Temple's bound with a proved gap for a 16-site piece of the square lattice in the Hubbard model

The sites, with one orbital each, lie on a square grid:

 1   2   3   4
 5   6   7   8   9
        10      11
        12  13  14
        15  16

The 20 nearest-neighbour bonds are 1–2–3–4, 5–6–7–8–9, 12–13–14, 15–16, 1–5, 2–6, 3–7, 4–8, 7–10, 9–11, 10–12, 11–14, 12–15 and 13–16. The Hamiltonian is H = −Σ tᵢⱼhᵢⱼ + U Σ nᵢ↑nᵢ↓, where hᵢⱼ = Σσ (c†ᵢσ cⱼσ + h.c.) hops along a bond. The hopping tᵢⱼ is 0.3 on the diagonals 1–6, 2–5, 2–7, 3–6, 3–8, 4–7, 4–9, 6–10, 8–10, 8–11, 10–13, 11–13, 12–16, 13–15 and 14–16, and 1 on the other bonds, with U = 3.

With four electrons and total spin 0, this finite lattice model has 5,440 multiplets, with energies E₀ ≤ E₁ ≤ …. We bound E₀ from both sides, using only products of the Hamiltonian with vectors.

Bounds are rounded outwards: lower ones (including Temple's ρ) down, and upper ones (the mean energies) up. Differences and percentages come from the printed numbers.

Temple's inequality says that a state with mean energy m and variance σ² gives E₀ ≥ m − σ²/(ρ − m), provided that m < ρ ≤ E₁. It follows from ⟨(H − E₀)(H − ρ)⟩ ≥ 0. A Ritz value for E₁ is an upper bound, so it can't serve as ρ. But the repulsion is positive, so no level Eⱼ falls as U grows, and at U = 0 all are known. The one-electron levels are −3.3463, −2.6907, −2.0891, −1.4817, −0.7665, −0.5814, 0.0546, 0.1090, 0.5313, 0.7552, 1.0772, 1.2395, 1.5064, 1.5967, 1.8888 and 2.1970. Listing their occupations from the lowest up, the free singlets begin:

level | occupations | energy
E₀ | 22 | −12.0740
E₁ | 211 | −11.4724
E₂ | 202 | −10.8708
E₃ | 2101 | −10.8650
E₄ | 121 | −10.8168
E₅ | 2011 | −10.2634

The free E₁ gives ρ = −11.473, but at U = 3 the best trial state has m = −11.422103, which is above it. So start from E₂ ≥ −10.871 and raise U in steps, with the start and the steps planned from the numerical low spectrum up to the final U. Eⱼ ≥ x means that at most j levels lie below x, so finding i of them in a window under x leaves at most j − i below the window, there and at all larger U. Residuals verify each value to 10⁻⁴ (0.02 s in all, without the planning).

U | known | eigenvalues found below that | conclusion
3 | E₂ ≥ −10.871 | −10.9154 | E₁ ≥ −10.916

So ρ = −10.916 is valid at U = 3. The trial states are Lanczos vectors grown from the free ground singlet, which has Σ⟨nᵢ↑nᵢ↓⟩ = 2×0.0032 + 0.0225 + 0.0260 + 0.0053 + 0.0262 + 0.0432 + 0.0111 + 0.0007 + 0.0080 + 0.0023 + 0.0403 + 0.0695 + 0.0092 + 0.0187 + 0.0276 = 0.3170, and so m ≈ −12.0740 + 3×0.3170. The tridiagonal matrix begins with −11.12, −1.99, −1.49, 2.98, −1.89 on its diagonal and 1.54, 2.81, 6.70, 5.25 beside it. Lehmann's bound is Temple's for the vector of the same Krylov space that makes it highest. Widths are shares of the 0.299 that m gains in all.

Lanczos steps | m ≥ E₀ | σ² | ρ − m | Temple | width | Lehmann | width
0 | −11.123 | 2.36 | 0.207 | −22.6 | 3838% | −22.6 | 3838%
1 | −11.374 | 0.206 | 0.458 | −11.83 | 153% | −11.79 | 139%
2 | −11.397 | 0.111 | 0.481 | −11.63 | 78% | −11.55 | 51%
3 | −11.409 | 0.0337 | 0.493 | −11.478 | 23% | −11.454 | 15%
4 | −11.414 | 0.0197 | 0.498 | −11.454 | 13% | −11.434 | 6.7%
6 | −11.4184 | 0.00744 | 0.5024 | −11.434 | 5.2% | −11.4236 | 1.7%
8 | −11.42079 | 0.00391 | 0.50479 | −11.4286 | 2.6% | −11.4224 | 0.54%
10 | −11.421785 | 0.00107 | 0.505785 | −11.4240 | 0.74% | −11.42216 | 0.13%
12 | −11.422030 | 0.000276 | 0.506030 | −11.42258 | 0.18% | −11.422112 | 0.027%
15 | −11.42209835 | 0.00002412 | 0.50609835 | −11.422147 | 0.016% | −11.422104 | 0.0019%
20 | −11.422103 | 0.00000015 | 0.506103 | −11.422104 | 0.00033% | −11.422104 | 0.00033%

Taking E₀ ≈ −11.422103, after two steps the upper bound is off by 0.025 and Temple's by 0.21. The inequality allows the admixed states to sit at ρ, 0.506 above E₀, while their typical excitation energy σ²/(m − E₀) is 0.111/0.025 ≈ 4.4. Temple's result is −11.422104 ≤ E₀ ≤ −11.422103. This singlet is nondegenerate, with the next at least 0.506103 higher.